The lowest band of a two-dimensional electron in a reversing magnetic field

H = −∂²/∂x² + (−i∂/∂y − A(x))² + V(x) acts in the continuum plane. The field B = A′ is 1 for x < 0, −2 for 0 < x < 1, 0.5 for 1 < x < 1.5 and 1 for x > 1.5, and A(0) = 0. V is −0.5 for 1 < x < 1.5, and otherwise 0. Enclose E, the bottom of the spectrum.

Bounds are rounded outwards (lower ones down, upper ones up), and the least values of G and the parabolas' minima are rounded down. Gaps come from the printed numbers.

Here A = x, −2x, ½x − 2.5 and x − 3.25 in turn. For ψ = e^(iky)f(x), the potential for f is (A − k)² + V, with lowest level E(k). The commutator of the two velocities gives H ≥ −B + V ≥ −1. Keeping some kinetic energy, H ≥ −0.96∂²/∂x² + 0.2B + V, a potential with steps 0.2, −0.4, −0.4 and 0.2 whose spectrum starts above 0.054.

From above, take f = 12 + x − x² on −3 < x < 4, and 0 elsewhere.
x | ∫f² | ∫f′² | ∫Af² | ∫A²f²
−3 to 0 | 2061/10 | 57 | −3699/20 | 8667/35
0 to 1 | 4441/30 | 1/3 | −4441/30 | 20668/105
1 to 1.5 | 16339/240 | 7/6 | −163623/1280 | ≈240.377
1.5 to 4 | 6625/48 | 335/6 | −54625/384 | 493375/2688
The best k is ⟨A⟩ ≈ −1.07646, with energy 0.2041 + 1.5501 − 1.1588 − 0.0608 (the last from V), so E ≤ 0.535.

At k = −1.1, for any continuous F, expanding ∫(f′ + Ff)² ≥ 0 bounds E(k) by the least of G = F′ − F² + (A + 1.1)² + V.
x | F | G | least
below −1.5 | 0.44 + 0.8x | 1.8164 + 1.496x + 0.36x² | 0.262
−1.5 to −1 | 0.26 + 0.68x | 1.8224 + 1.8464x + 0.5376x² | 0.262
−1 to −0.5 | −0.02 + 0.4x | 1.6096 + 2.216x + 0.84x² | 0.233
−0.5 to 0 | −0.26 − 0.08x | 1.0624 + 2.1584x + 0.9936x² | 0.231
0 to 0.5 | −0.26 + 0.24x | 1.3824 − 4.2752x + 3.9424x² | 0.230
0.5 to 1 | −0.28 + 0.28x | 1.4116 − 4.2432x + 3.9216x² | 0.263
1 to 1.5 | −0.36 + 0.36x | 1.6904 − 1.1408x + 0.1204x² | 0.250
1.5 to 2 | −0.36 + 0.36x | 4.8529 − 4.0408x + 0.8704x² | 0.252
2 to 2.5 | −0.6 + 0.48x | 4.7425 − 3.724x + 0.7696x² | 0.237
2.5 to 3 | −0.6 + 0.48x | 4.7425 − 3.724x + 0.7696x² | 0.242
above 3 | −2.16 + x | 0.9569 + 0.02x | 1.016
So E(−1.1) ≥ 0.230, against an uncertified estimate of 0.486.

Outside −4.5 ≤ k ≤ 2.5, |A − k| ≥ 2.5 for 0 ≤ x ≤ 1.5. Any zero of A − k then has 2.5 magnetic lengths of uniform field on each side. Cut out with Neumann ends, that oscillator starts above 0.98|B|, and the potential is higher everywhere else, so E(k) ≥ 0.98. In between, E(k) − k² is a minimum of functions linear in k, so it's concave and lies above its chords. Fine step potentials bound E(k) at each node:
k | E(k) ≥ | parabola below E back to the last node (rounded) | its minimum
−4.5 | 0.999 | – | –
−3.6 | 0.999 | k² + 8.1000k + 17.1990 | 0.796 at −4.05
−2.7 | 0.999 | k² + 6.3000k + 10.7190 | 0.796 at −3.15
−1.7 | 0.660 | k² + 4.0610k + 4.6737 | 0.550 at −2.03
−1.3 | 0.497 | k² + 2.5925k + 2.1773 | 0.497 at −1.3
−1.2 | 0.486 | k² + 2.3900k + 1.9140 | 0.486 at −1.2
−1.13 | 0.484 | k² + 2.3014k + 1.8077 | 0.483 at −1.151
−1 | 0.496 | k² + 2.2223k + 1.7183 | 0.483 at −1.11
−0.3 | 0.840 | k² + 1.7914k + 1.2874 | 0.485 at −0.90
0.7 | 0.999 | k² − 0.2410k + 0.6777 | 0.663 at 0.12
1.6 | 0.999 | k² − 2.3000k + 2.1190 | 0.796 at 1.15
2.5 | 0.999 | k² − 4.1000k + 4.9990 | 0.796 at 2.05
The weakest stretch, −1.2 to −1.13, gives E ≥ 0.483.

Finite elements at k = −1.148 give E ≤ 0.484894. Adding nodes where the bound is weakest, with each E(k) bounded to five places:
nodes | weakest k | lower | gap/max abs(B) | seconds
2 | −1.00 | −12 | 6.2 | 0.9
4 | 0.68 | −2.4 | 1.4 | 2
7 | −3.60 | 0.18 | 0.15 | 3
11 | −1.13 | 0.4806 | 0.0021 | 4
15 | −1.15 | 0.484802 | 4.6e-5 | 5
With 15 nodes, the parabolas stay above the unrounded upper bound outside [−1.16, −1.13], so any minimizing k lies there.

At k = −1.148, ⟨x⟩ ≈ 0.79, ⟨(A − k)²⟩ ≈ 0.370 and E″ ≈ 1.1, and the regions hold 0.26462, 0.26223, 0.15694 and 0.31621 of the state (uncertified). The band dips at least 0.515 below the bulk Landau level 1.